Slowest relaxation of a stirred mixture of 3 species

N particles react by
A + B ⇌ B + C, k = 1 forward, 1 back
2B ⇌ B + C, k = 1 forward, 2 back
at rates k·nn′/N, or k·n(n − 1)/N for like reactants. Bound the master equation's least nonzero decay rate Δ, over all compositions, as N → ∞.

All bounds are rounded outwards (lower ones down, upper ones up). The percentage width comes from the printed bounds.

Write dp/dt = −Hp/N. Detailed balance holds at A:B:C = 1:2:1, so H is similar to a sum of positive terms hᵢⱼ, one for each pair of particles. Two particles: H = [[1,0,−1], [0,2,−2], [−1,−2,3]] on AB,BB,BC; and H = 0 on any other pair. So a pair term has norm at most 4.733.

Upper bounds. The fractions obey a′ = −ab + bc, b′ = −b² + 2bc, c′ = ab + b² − 3bc. Near an equilibrium, linear observables are eigenfunctions up to an error of order 1/√N, so each nonzero eigenvalue x of the linearized dynamics is at least Δ. Among the species present, its matrix is minus the Jacobian. For absent species it is instead minus the rate matrix of one such particle in that background, which counts as lost when a reaction leaves two of them. For example, by composition A:B:C,
1:0:0 has [[0,0,0], [0,1,0], [0,0,0]], x²(x − 1) = 0, so Δ ≤ 1.
0:0:1 has [[0,0,0], [0,3,0], [0,0,0]], x²(x − 3) = 0, so Δ ≤ 3.
1:0:1 has [[0,0,0], [0,1,0], [0,0,0]], x²(x − 1) = 0, so Δ ≤ 1.
1:2:1 has [[1,0,−1], [0,1,−2], [−1,−1,3]]/2, x(2x − 1)(x − 2) = 0, so Δ ≤ 1/2.

Lower bounds. H² sums products of pair terms that coincide (≥ 0), share one particle (T) or are disjoint (R ≥ 0). If T + tR ≥ κH for n particles and some fixed t, averaging over the n-subsets of N particles gives T + tR(n − 3)/(N − 3) ≥ κH(N − 2)/(n − 2). For large N the left side is at most H², so Δ ≥ κ/(n − 2). For n = 3, κ is the least generalized eigenvalue away from the zero mode. On the class of connected states on which H acts:
AAB,ABB,ABC,BBB,BBC,BCC: H = [[2,0,−1,0,0,0], [0,4,−2,0,−2,0], [−2,−2,4,0,0,−2], [0,0,0,6,−4,0], [0,−2,0,−6,8,−4], [0,0,−1,0,−2,6]], T = [[2,0,−2,0,0,2], [0,12,−6,6,−16,12], [−4,−6,8,0,6,−12], [0,4,0,36,−36,16], [0,−16,6,−54,64,−36], [2,6,−6,12,−18,18]], 5κ⁵ − 70κ⁴ + 280κ³ − 392κ² + 156κ − 8 = 0, κ = 0.05993
So Δ ≥ 0.0599.

Lower bounds on Δ as n grows. Knabe's version uses only the n-particle gap ε and the pair term's norm, and the other columns are κ/(n − 2):
n | largest matrix | gap ε of H ≥ | Knabe (ε − 4.733)/(n − 2) | t = 0 | t = 1 | t = 100 | seconds
3 | 6 | 1.433 | none | 0.0599 | 0.0599 | 0.0599 | 0.01
4 | 10 | 1.625 | none | 0.0667 | 0.0867 | 0.170 | 0.01
5 | 15 | 1.845 | none | 0.0715 | 0.111 | 0.263 | 0.02
7 | 28 | 2.382 | none | 0.0780 | 0.158 | 0.393 | 0.02
10 | 55 | 3.44 | none | 0.0839 | 0.224 | 0.478 | 0.03
15 | 120 | 5.8 | 0.0820 | 0.0895 | 0.320 | 0.4978 | 0.07
25 | 325 | 11.12 | 0.277 | 0.0951 | 0.422 | 0.49911 | 0.6

So 0.49911 ≤ Δ ≤ 1/2, a width of 0.18% of the upper bound. A worst state (uncertified) at n = 25, t = 100 has mean composition 27:49:24%, against 25:50:25% for the best equilibrium above.